The Hartree–Fock weight in cis-HNAsH, from energy moments

HNAsH is a chain H–N–As–H′ with dihedral angle τ (0° is cis), with z pointing from N to As and H in the yz plane on the +y side. It has N–H = 1.03 Å, N–As = 1.71 Å, As–H′ = 1.57 Å, ∠HNAs = 114°, ∠H′AsN = 103° and τ = 0°. Ĥ is the Coulomb Hamiltonian of 8 electrons (34 more are frozen) in 8 orbitals: 14a′² 15a′² 16a′² 5a″² of Hartree–Fock (RHF) in cc-pVDZ, and the 4 virtual combinations closest to the STO-3G space. Its rounded integrals define a finite-basis problem, not the continuum one. Energies are in mEh, with totals counted from E(RHF) = −2289.718 Eh. The Fock levels are 14a′ −600 (43% on N), 15a′ −444 (71% on N), 16a′ −395 (54% on As), 5a″ −390 (58% on N), 6a″ 114 (58% on As), 17a′ 329 (56% on As), 18a′ 431 (55% on As) and 19a′ 614 (52% on H). Percentages are uncertified weights of orbitals on atoms and, below, of vectors in excitations i → a of the RHF determinant (only the largest are listed).

ψ is the lowest of 924 ¹A′ states (in Cs), with energy E₀. Bound w = |⟨Φ|ψ⟩|², for the RHF determinant Φ, from its Lanczos coefficients a_k (diagonal) and b_k, which encode its energy moments, and a sharp floor under the second level. Bounds are rounded outwards. Widths are taken from the printed bounds; other table entries, intermediate steps and diagnostics use unrounded values.

As exceptions, (V/D)², the share of the variance and the share of the slack come from the printed numbers.

The second ¹A′ level (79% 5a″ → 6a″), rounded down, is β = 232. A verified Cholesky factorization of Ĥ − β plus a rank-one term proves that only ψ lies below it (this step needs the whole matrix, and is not timed below). So w is Φ's whole weight below 232. These are the heaviest excitations in ψ, each with the norm V and mean energy D of its part of ĤΦ, and the first-order weight (V/D)² (all uncertified):
excitation | coupling V | energy D | (V/D)² | weight in ψ
5a″² → 6a″² | 134 | 487 | 0.076 | 0.041
15a′ 5a″ → 6a″ 18a′ | 143 | 961 | 0.022 | 0.010
16a′² → 17a′² | 72 | 921 | 0.0061 | 0.0061
14a′ 16a′ → 17a′² | 51 | 1189 | 0.0018 | 0.0024
15a′² → 18a′² | 70 | 1160 | 0.0036 | 0.0021

Their V² make up 53% of the variance, b₁² = 309.35². With a₁ = 0, Cantelli's inequality gives w ≥ 232²/(232² + 309.35²) ≈ 0.359. Next, a₂ = 1326.01, so the Ritz values are 663.005 ∓ √(663.005² + 309.35²) = −68.62 and 1394.63. As E₀ is below the first, averaging (Ĥ − 1394.63)² in Φ gives w ≤ (309.35² + 1394.63²)/1463.25² ≈ 0.954 (Gauss). For the other side, the pivots of the Lanczos matrix minus β start from d₁ = −232, with d₂ = 1326.01 − 232 + 309.35²/232 = 1506.5. Closing the chain with a* = β + b₂²/d₂ = 232 + 613.69²/1506.5 = 482.0 makes β an eigenvalue, with the levels −117.4, 232 and 1693.4 (Gauss–Radau) and the lowest eigenvector (1, −0.3795, 0.3886). No spectrum with these moments has less weight below β (Chebyshev–Markov–Stieltjes), so w ≥ 1/(1 + 0.3795² + 0.3886²) ≈ 0.772.

Repeating this for 10 steps (6 ms to find a_k and b_k), the lowest levels also enclose E₀ (Lehmann, Ritz). The last column uses the uncertified w = 0.91602:
k | a_k | b_k | d_k | a* | E₀ ≥ | E₀ ≤ | w ≥ | w ≤ | width/(1 − w)
1 | 0 | 309 | −232 | −181 | −412.6 | 0 | 0.359 | 1 | 7.6
2 | 1326 | 614 | 1507 | 482 | −117.5 | −68.6 | 0.772 | 0.954 | 2.2
3 | 1928 | 988 | 1446 | 907 | −90.8 | −78.6 | 0.873 | 0.934 | 0.73
4 | 2346 | 1252 | 1439 | 1322 | −85.8 | −81.5 | 0.898 | 0.925 | 0.32
5 | 3051 | 1400 | 1729 | 1365 | −84.2 | −82.6 | 0.909 | 0.921 | 0.14
6 | 2746 | 1113 | 1381 | 1129 | −83.56 | −83.07 | 0.9132 | 0.9175 | 0.051
7 | 2670 | 1041 | 1541 | 935 | −83.35 | −83.20 | 0.9151 | 0.9166 | 0.018
8 | 2408 | 1123 | 1473 | 1089 | −83.285 | −83.243 | 0.91579 | 0.91627 | 0.0057
9 | 2402 | 1259 | 1313 | 1439 | −83.271 | −83.255 | 0.91595 | 0.91615 | 0.0024
10 | 2617 | 1290 | 1178 | 1644 | −83.2673 | −83.2612 | 0.916000 | 0.916086 | 0.0010

At k = 3, 71% of the slack is in the lower bound, whose spectrum puts 0.082 at 232. The true second level has 0.0022, and the heaviest excited levels have 0.0082 at 395 (48% 5a″² → 6a″²), 0.013 at 435 (21% 5a″² → 6a″²) and 0.0037 at 486 (36% 16a′² → 6a″²), uncertified. Lowering β to 74 or −20 would leave w ≥ 0.750 or 0.362. Knowing E₀ = −83.27 would give Eckart's w ≥ 232/315.27 ≈ 0.735, and Gordon's w ≤ 1/(1 + (83.27/309.35)²) ≈ 0.933, and then [0.891, 0.922] at k = 2, [0.9094, 0.9178] at k = 3 and [0.9136, 0.9167] at k = 4.

Varying N–As, with new orbitals each time:
N–As | b₁ | a₂ | b₂ | β | w ≥ (Cantelli) | w at k = 2 | w later | heaviest excitation
1.50 Å | 282 | 1407 | 616 | 315 | 0.554 | [0.858, 0.965] | [0.9374, 0.9419] at k = 5 | 2.5% 5a″² → 6a″²
1.71 Å | 309 | 1326 | 614 | 232 | 0.359 | [0.772, 0.954] | [0.9132, 0.9175] at k = 6 | 4.1% 5a″² → 6a″²
2.00 Å | 342 | 1193 | 611 | 127 | 0.121 | [0.577, 0.934] | [0.8653, 0.8678] at k = 8 | 7.1% 5a″² → 6a″²
2.30 Å | 310 | 1077 | 644 | 35 | 0.012 | [0.276, 0.934] | [0.6381, 0.6424] at k = 10 | 11% 5a″ → 6a″
2.70 Å | 197 | 1151 | 553 | −34 | none | [0, 0.974] | [0.1063, 0.1112] at k = 13 | 49% 15a′ 5a″ → 6a″ 17a′

So w falls at each step from 1.50 Å to 2.70 Å.